Enclosing the natural occupation numbers of quartet CoO

CoO has a bond of 1.62 Å, with z pointing from Co to O. Ĥ is the Coulomb Hamiltonian of 15 electrons (20 more are frozen) in 10 orbitals: 7σ² 1δ³ 8σ² 3π⁴ 9σ² 4π² of Hartree–Fock (ROHF) in def2-TZVP, and the virtual combination closest to the MINAO space. Its rounded integrals define a finite-basis problem, not the continuum one. Energies are in mEh, with totals counted from E(ROHF) = −1456.151 Eh. The spin-averaged Fock levels are 7σ −1137 (89% on O), 1δ −659/−224, 8σ −638 (86% on Co), 3π −415 (92% on O), 9σ −341 (65% on O), 4π −203 (94% on Co) and 10σ 84 (69% on Co). Percentages are uncertified weights of orbitals on atoms and, below, of vectors in excitations i → a of the ROHF determinant (only the largest are listed).

ψ is the lowest of 432 ⁴A₁ states (in C₂v), and n₁ ≥ … ≥ n₁₀ are the eigenvalues of its spin-summed one-electron density matrix. Given sharp floors L under its energy and β under the next level, bound them from the energies E and occupations of trial states φ: configuration interaction truncated by excitation rank. Bounds are rounded outwards. Widths are taken from the printed bounds; other table entries, intermediate steps and diagnostics use unrounded values.

The margin (±) from Weyl's inequality is rounded up.

The second ⁴A₁ level (47% 8σ 3π → 4π 10σ), rounded down, is β = 23. A verified Cholesky factorization of Ĥ − β plus a rank-one term proves that only ψ lies below it (this step needs the whole matrix, and is not timed below). A converged Temple bound gives L ≈ −63.115. By Eckart, the angle between φ and ψ has sin²θ ≤ (E − L)/(β − L). Half of any orbital's occupation is a probability, sin²α, and no measurement separates two states by more than their angle, so α moves by at most θ. By min–max this holds for each n_k.

CISDT lies 0.33931 above L, so θ ≤ arcsin √(0.33931/86.115) ≈ 0.06282. Its n₁₀ = 0.2058 has α = 0.3266, so ψ's lies between 2 sin²(0.3266 − θ) and 2 sin²(0.3266 + θ), in [0.135, 0.289]. Its n₆ = 1.8887 has α = 1.3327, so ψ's lies between 2 sin²(1.3327 − θ) and 2 sin²(1.3327 + θ), in [1.824, 1.940]. Weyl's inequality with the trace distance gives only n₁₀ = 0.2058 ± 0.126. The last column divides by the uncertified true n₁₀ = 0.208.
φ | dimension | ms to find φ | E − L | θ ≤ | true θ (uncertified) | n₆ of φ | of ψ | n₁₀ of φ | of ψ | width/n₁₀
ROHF | 1 | <0.1 | 63.1 | 1.03 | 0.53 | 2 | [0.534, 2] | 0 | [0, 1.466] | 7.0
CIS | 19 | 0.3 | 61.8 | 1.02 | 0.52 | 1.9955 | [0.480, 2] | 0.0046 | [0, 1.521] | 7.3
CISD | 100 | 0.7 | 7.53 | 0.301 | 0.16 | 1.9097 | [1.516, 2] | 0.1568 | [0, 0.608] | 2.9
CISDT | 288 | 5 | 0.339 | 0.0629 | 0.027 | 1.8887 | [1.824, 1.940] | 0.2058 | [0.135, 0.289] | 0.74
CISDTQ | 420 | 10 | 6.46×10⁻⁵ | 0.000866 | 0.00022 | 1.8863 | [1.8855, 1.8872] | 0.2080 | [0.2069, 0.2091] | 0.011

With CISDTQ's θ ≤ 0.000866:
occupation | φ's natural orbital | in φ | α | in ψ
n₁ | 97% 7σ | 1.99956 | 1.55595 | [1.99950, 1.99961]
n₂ | 100% 1δ | 1.99270 | 1.51033 | [1.99248, 1.99291]
n₃, n₄ | 97% 3π | 1.93344 | 1.38734 | [1.9328, 1.9341]
n₅ | 97% 9σ | 1.90925 | 1.35613 | [1.9085, 1.9100]
n₆ | 94% 8σ | 1.88633 | 1.33008 | [1.8855, 1.8872]
n₇, n₈ | 97% 4π | 1.06628 | 0.81856 | [1.0645, 1.0681]
n₉ | 100% 1δ | 1.00475 | 0.78778 | [1.0030, 1.0065]
n₁₀ | 97% 10σ | 0.20798 | 0.32834 | [0.2069, 0.2091]

Between 0.02 and 1.98, a common rule for choosing active orbitals, lie n₃ to n₁₀, and provably no others. Lowering L by 0.1 would widen n₁₀ to [0.168, 0.252], by 1 to [0.096, 0.357] and by 10 to [0, 0.746].

Varying Co–O, with new orbitals, CISDTQ gives:
Co–O | E − L | β − L | θ ≤ | n₆ of φ | of ψ | n₁₀ of φ | of ψ
1.62 Å | 6.46×10⁻⁵ | 86 | 0.000866 | 1.8863 (8σ) | [1.8855, 1.8872] | 0.2080 (10σ) | [0.2069, 0.2091]
1.80 Å | 6.43×10⁻⁵ | 53 | 0.00110 | 1.8397 (9σ) | [1.8385, 1.8410] | 0.2784 (10σ) | [0.2769, 0.2800]
1.90 Å | 8.48×10⁻⁵ | 41 | 0.00144 | 1.8075 (9σ) | [1.8057, 1.8092] | 0.3049 (10σ) | [0.3028, 0.3070]

So n₁₀ rises at each step from 1.62 Å to 1.90 Å.